Order of two Bloch levels at Γ in a face-centred cubic lattice with space group Fm3̄m

A particle in the infinite continuum has H = −∇² + V, with

V = 1.5 C₁ + 3 C₂
C₁ = cos(2x + 2y) + cos(2x − 2y) + cyclic
C₂ = cos 3x cos y cos z + cyclic

Lengths are in units of a/2π and energies of (2πħ/a)²/2m, for a cube of side a. Reciprocal vectors G = (h, j, l) have integer entries that are all even or all odd, and |G|² = h² + j² + l².

At Bloch vector k = (0, 0, 0), sector A is even under (x, y, z) → (−x, y, z) and (−x, z, y), and odd under (x, −y, z). Sector B is even under (x, z, y) and (x, −y, z), and odd under (−x, y, z). Bound their lowest levels, E_A and E_B, and Δ = E_B − E_A. “+ cyclic” adds the two images, under x → y → z → x, of all the terms before it in its sum.

Bounds are rounded outwards (lower ones down, upper ones up). Percentages and bounds on Δ come from the printed numbers.

Term by term V ≥ −(1.5×6 + 3×3) = −18, and subdividing the cell proves V ≥ v = −4.57.

Sector A has symmetrized waves of kinetic energy 3, 8, 11, …, of which 15 are needed.

function | kinetic energy t | mean square
f₁ = cos x sin y sin z | 3 | 1/8
f₂ = sin 2y sin 2z | 8 | 1/4
f₃ = cos 3x sin y sin z | 11 | 1/8
f₄ = cos x sin 3y sin z + cos x sin y sin 3z | 11 | 1/4
f₅ = cos 2x sin 2y sin 2z | 12 | 1/8
f₆ = cos 3x sin 3y sin z + cos 3x sin y sin 3z | 19 | 1/4
f₇ = cos x sin 3y sin 3z | 19 | 1/8
f₈ = sin 4y sin 2z + sin 2y sin 4z | 20 | 1/2
f₉ = cos 4x sin 2y sin 2z | 24 | 1/8
f₁₀ = cos 2x sin 4y sin 2z + cos 2x sin 2y sin 4z | 24 | 1/4
f₁₁ = cos 5x sin y sin z | 27 | 1/8
f₁₂ = cos 3x sin 3y sin 3z | 27 | 1/8
f₁₃ = cos 5x sin 3y sin z + cos 5x sin y sin 3z | 35 | 1/4
f₁₄ = cos 4x sin 4y sin 2z + cos 4x sin 2y sin 4z | 36 | 1/4
f₁₅ = cos 6x sin 2y sin 2z | 44 | 1/8

C₁f₁ = −(1/2) f₁ − f₃ + (1/2) f₆ + (1/2) f₇
C₂f₁ = −(1/4) f₂ − (1/8) f₅ + (1/8) f₈ + (1/8) f₉ + (1/8) f₁₀
Vf₁ = −0.75 f₁ − 0.75 f₂ − 1.5 f₃ − 0.375 f₅ + 0.75 f₆ + 0.75 f₇ + 0.375 f₈ + 0.375 f₉ + 0.375 f₁₀
C₁f₃ = −f₁ + (1/2) f₃ + (1/2) f₄ − (1/2) f₆ − f₁₁ + (1/2) f₁₂ + (1/2) f₁₃
C₂f₃ = (1/8) f₂ − (1/4) f₅ − (1/4) f₉ + (1/8) f₁₀ + (1/8) f₁₄ + (1/8) f₁₅
Vf₃ = −1.5 f₁ + 0.375 f₂ + 0.75 f₃ + 0.75 f₄ − 0.75 f₅ − 0.75 f₆ − 0.75 f₉ + 0.375 f₁₀ − 1.5 f₁₁ + 0.75 f₁₂ + 0.75 f₁₃ + 0.375 f₁₄ + 0.375 f₁₅

So f₁ has energy θ = 3 − 0.75 = 2.25, and squared couplings (after normalization) w₂ = 0.75²×2 = 1.125, w₃ = 1.5² = 2.25, w₅ = 0.375² = 0.140625, w₆ = 0.75²×2 = 1.125, w₇ = 0.75² = 0.5625, w₈ = 0.375²×4 = 0.5625, w₉ = 0.375² = 0.140625 and w₁₀ = 0.375²×2 = 0.28125. Orthogonal to f₁ and f₃, H ≥ t + v ≥ 8 − 4.57 = 3.43. So E = 1.34 is a lower bound if the Schur complement of H − E on f₁ and f₃ is nonnegative. Each other function lowers that by at most the product of its couplings over t + v − E, which leaves 1/8 × [[a, b], [b, c]], with
a = 0.91 − 1.125/2.09 − 0.140625/6.09 − 1.6875/13.09 − 0.5625/14.09 − 0.421875/18.09 ≥ 0.156
c = 10.41 − 0.28125/2.09 − 1.125/5.09 − 0.5625/6.09 − 1.125/13.09 − 0.84375/18.09 − 2.8125/21.09 − 1.125/29.09 − 0.28125/30.09 − 0.140625/38.09 ≥ 9.644
|b| = |−1.5 + 0.5625/2.09 − 0.28125/6.09 + 1.125/13.09| ≤ 1.192
As a > 0 and ac ≥ b², E_A ≥ 1.34. From above, f₁ + u f₃ has energy (2.25 − 3 u + 11.75 u²)/(1 + u²), and u = 0.15 gives E_A ≤ 2.02.

Sector B starts at t = 3, 4, 8, …, of which 13 are needed.

function | t | mean square
g₁ = sin x cos y cos z | 3 | 1/8
g₂ = sin 2x | 4 | 1/2
g₃ = sin 3x cos y cos z | 11 | 1/8
g₄ = sin x cos 3y cos z + sin x cos y cos 3z | 11 | 1/4
g₅ = sin 2x cos 2y cos 2z | 12 | 1/8
g₆ = sin 4x | 16 | 1/2
g₇ = sin 3x cos 3y cos z + sin 3x cos y cos 3z | 19 | 1/4
g₈ = sin x cos 3y cos 3z | 19 | 1/8
g₉ = sin 4x cos 2y + sin 4x cos 2z | 20 | 1/2
g₁₀ = sin 2x cos 4y + sin 2x cos 4z | 20 | 1/2
g₁₁ = sin 4x cos 2y cos 2z | 24 | 1/8
g₁₂ = sin 2x cos 4y cos 2z + sin 2x cos 2y cos 4z | 24 | 1/4
g₁₃ = sin 5x cos y cos z | 27 | 1/8

C₁g₁ = −(1/2) g₁ + g₃ + (1/2) g₇ + (1/2) g₈
C₂g₁ = −(1/8) g₂ + (1/8) g₅ + (1/8) g₆ + (1/8) g₉ + (1/8) g₁₀ + (1/8) g₁₁ + (1/8) g₁₂
Vg₁ = −0.75 g₁ − 0.375 g₂ + 1.5 g₃ + 0.375 g₅ + 0.375 g₆ + 0.75 g₇ + 0.75 g₈ + 0.375 g₉ + 0.375 g₁₀ + 0.375 g₁₁ + 0.375 g₁₂
C₁g₂ = 2 g₅ + g₉
C₂g₂ = −(1/2) g₁ + (1/2) g₄ + (1/2) g₇ + (1/2) g₁₃
Vg₂ = −1.5 g₁ + 1.5 g₄ + 3 g₅ + 1.5 g₇ + 1.5 g₉ + 1.5 g₁₃

Here θ = 3 − 0.75 = 2.25, and w₂ = 0.375²×4 = 0.5625, w₃ = 1.5² = 2.25, w₅ = 0.375² = 0.140625, w₆ = 0.375²×4 = 0.5625, w₇ = 0.75²×2 = 1.125, w₈ = 0.75² = 0.5625, w₉ = 0.375²×4 = 0.5625, w₁₀ = 0.375²×4 = 0.5625, w₁₁ = 0.375² = 0.140625 and w₁₂ = 0.375²×2 = 0.28125. Keeping g₁ and g₂, with E = 1.05 below 8 − 4.57:
a = 1.2 − 2.25/5.38 − 0.140625/6.38 − 0.5625/10.38 − 1.6875/13.38 − 1.125/14.38 − 0.421875/18.38 ≥ 0.478
c = 11.8 − 4.5/5.38 − 9/6.38 − 4.5/13.38 − 9/14.38 − 2.25/21.38 ≥ 8.485
|b| = |−1.5 − 1.125/6.38 − 2.25/13.38 − 2.25/14.38| ≤ 2.001
As a > 0 and ac ≥ b², E_B ≥ 1.05. From above, g₁ + u g₂ has energy (2.25 − 3 u + 16 u²)/(1 + 4 u²), and u = 0.18 gives E_B ≤ 1.98.

So far −0.97 ≤ Δ ≤ 0.64, which leaves the order open. Now let P project on a sector's n functions of least kinetic energy, listed above or not. Ritz's upper bound ignores the rest. Schur's lower bound keeps the couplings to them, but lowers V to −4.57 among them. Aronszajn's lowers W = V + 4.57 ≥ 0 to WP(PWP)⁻¹PW, and also bounds the second level, which Temple's inequality needs.

sector | n | Ritz (upper) | Schur | Aronszajn | Temple | (upper − best lower)/splitting | time
A | 1 | 2.25 | 1.12 | 1.33 | −1.48 | 471% | 5 ms
A | 4 | 1.87 | 1.61 | 1.63 | 1.27 | 123% | 5 ms
A | 10 | 1.6990 | 1.6909 | 1.6913 | 1.6629 | 3.9% | 6 ms
A | 22 | 1.69325 | 1.69233 | 1.69237 | 1.68642 | 0.45% | 6 ms
A | 50 | 1.6924635 | 1.6924601 | 1.6924602 | 1.6924177 | 0.0017% | 9 ms
B | 1 | 2.25 | −0.80 | −0.63 | no bound | 1473% | 4 ms
B | 3 | 1.98 | 1.03 | 1.25 | −3.53 | 373% | 5 ms
B | 7 | 1.68 | 1.41 | 1.44 | −0.01 | 123% | 5 ms
B | 16 | 1.506 | 1.494 | 1.495 | 1.348 | 5.6% | 6 ms
B | 36 | 1.497041 | 1.496970 | 1.496972 | 1.495174 | 0.035% | 9 ms
B | 83 | 1.49697729 | 1.49697720 | 1.49697718 | 1.49697311 | 4.6×10⁻⁵% | 20 ms

Hence −0.19548630 ≤ Δ ≤ −0.19548291, and B is lower. Among all the levels at this k (uncertified), E_A is shared by bands 5 to 7 and E_B is shared by bands 2 to 4.

First-order perturbation theory gives Δ = 0, missing the splitting. Second order gives 2.25 − 1.125/5 − 2.25/8 − 0.140625/9 − 1.6875/16 − 0.5625/17 − 0.421875/21 ≈ 1.5695 for A, which is provably too low, by about 63% of |Δ|. For B it gives 2.25 − 0.5625/1 − 2.25/8 − 0.140625/9 − 0.5625/13 − 1.6875/16 − 1.125/17 − 0.421875/21 ≈ 1.1556, which is provably too low, by about 175% of |Δ|.

Against E_A ≈ 1.69246, at n = 10 the Ritz value, 1.69892, is 0.00646 too high and the Schur bound, 1.69090, is 0.00156 too low. The omitted part of the state has mean kinetic energy 31 and mean potential 1.2 (uncertified), where the bound assumes −4.57. Giving every omitted function the least of their kinetic energies, 27, makes the Schur bound 1.68867, which multiplies its error by 2.4. Using the floor −18 instead makes the Schur bound 1.67964, which multiplies its error by 8.2.